Weighted Anderson clusters for a spin-(½, 1, ½) Heisenberg strip with three sites, one triangle and one hexagon per cell

Each cell n ∈ ℤ has spins aₙ, bₙ and cₙ of lengths ½, 1 and ½ (ħ = 1), and

H = Σₙ [aₙ·bₙ + aₙ·aₙ₊₁ + aₙ·bₙ₊₁ + bₙ·cₙ₊₁ + cₙ·aₙ₊₂].

Bound the ground-state energy per cell, e, by sharing each coupling among its copies in a finite cluster, equally and then optimally.

Gaps come from the printed, rounded bounds.

If the translates of K add up to H, then e is at least K's lowest level. All bounds are verified and rounded outwards. On the consecutive sites c₁, a₂, b₂, c₂, a₃, b₃, c₃ (written c₁…c₃), equal shares give

K = (1/2) (a₂·b₂ + a₃·b₃) + a₂·a₃ + a₂·b₃ + b₂·c₃ + c₁·a₃.

The sectors of K begin at −2.9371 for total spin ½ (19 multiplets), −2.9371 for 3/2 (24), −1.979 for 5/2 (16), −0.524 for 7/2 (6) and 2 for 9/2 (1). So e ≥ −2.938.

On average the two lowest multiplets have ⟨a₂·b₂⟩ = −0.47 and ⟨a₃·b₃⟩ = −0.13. To first order, moving part of a positive coupling to a copy with a higher mean raises the mean level. Optimizing and rounding gives

K = 0.3 a₂·b₂ + 0.7 a₃·b₃ + a₂·a₃ + a₂·b₃ + b₂·c₃ + c₁·a₃.

The sectors of K begin at −2.905 for total spin ½, −2.905 for 3/2, −1.860 for 5/2, −0.362 for 7/2 and 2 for 9/2. So e ≥ −2.905. These shares leave c₂ out altogether.

Matrix-product states of bond dimension χ give e ≤ −1.481 (χ = 2), −2.007 (χ = 4), −2.058 (χ = 8), −2.145 (χ = 16), −2.202 (χ = 32) and −2.218 (χ = 48). For 8 of the 14 clusters tried, picked by their results, the table has the lower bound with equal shares, that level's total spin, and the bound with optimized shares. A gap is the distance to −2.218 as a fraction of |e| ≈ 2.218.

cluster | spins | states | equal shares | total spin | gap | optimized | gap | time
c₁…c₃ | 7 | 288 | −2.938 | degenerate | 32% | −2.905 | 31% | 0.04 s
a₁…b₃ | 8 | 864 | −2.941 | 3/2 | 33% | −2.897 | 31% | 0.08 s
a₁…c₃ | 9 | 1728 | −2.894 | 1 | 30% | −2.824 | 27% | 0.2 s
b₁…a₄ | 9 | 1728 | −2.874 | 2 | 30% | −2.587 | 17% | 0.4 s
c₁…b₄ | 9 | 1728 | −2.726 | 2 | 23% | −2.568 | 16% | 0.2 s
c₁…c₄ | 10 | 3456 | −2.677 | 3/2 | 21% | −2.467 | 11% | 1 s
a₁…b₄ | 11 | 10368 | −2.556 | ½ | 15% | −2.443 | 10% | 1 s
b₁…c₄ | 11 | 10368 | −2.570 | ½ | 16% | −2.418 | 9.0% | 2 s

So −2.418 ≤ e ≤ −2.218. The lower bound comes from the row b₁…c₄, by a separate certificate that is not printed. On c₁…b₄ optimizing gains 0.158. With the rest kept equal, reweighting aₙ·bₙ alone recovers 8% of the unrounded gain; aₙ·aₙ₊₁ alone, 0.3%; aₙ·bₙ₊₁ alone, 1%; cₙ·aₙ₊₂ alone, 14% (separate gains need not add up).

On b₁…c₄, the rounded shares below, listed from left to right, prove e ≥ −2.421. This cluster's −2.418 in the table above uses the shares before rounding. At the optimum, some state of the lowest level gives all copies of a term one mean. The means are uncertified.

term | copies' means at equal shares | new shares | common mean at the optimum | trial state
aₙ·bₙ | −0.64, −0.25, −0.83 | 0, 0.9, 0.1 | −0.645 | −0.622
aₙ·aₙ₊₁ | 0.01, 0.15 | 0.69, 0.31 | 0.145 | 0.101
aₙ·bₙ₊₁ | −0.76, −0.66 | 0.31, 0.69 | −0.683 | −0.591
bₙ·cₙ₊₁ | −0.84, −0.99, −0.95 | 0.52, 0.01, 0.47 | −0.908 | −0.859
cₙ·aₙ₊₂ | −0.49, −0.38 | 0.61, 0.39 | −0.327 | −0.247

Periodic rings have the uncertified energies per cell −2.0000 for 3 cells (above [−2.418, −2.218]) and −2.0000 for 4 (above).

With coupling J on cₙ·aₙ₊₂, the cluster c₁…c₃ has these rounded best shares. The upper bounds use χ ≤ 16.

J | equal-share bound | shares of aₙ·bₙ | e ≥ | e ≤
0.25 | −2.439 | 0.54, 0.46 | −2.436 | −2.108
0.5 | −2.589 | 0.45, 0.55 | −2.585 | −2.111
1.5 | −3.301 | 0.25, 0.75 | −3.246 | −2.269
2 | −3.669 | 1/6, 5/6 | −3.597 | −2.450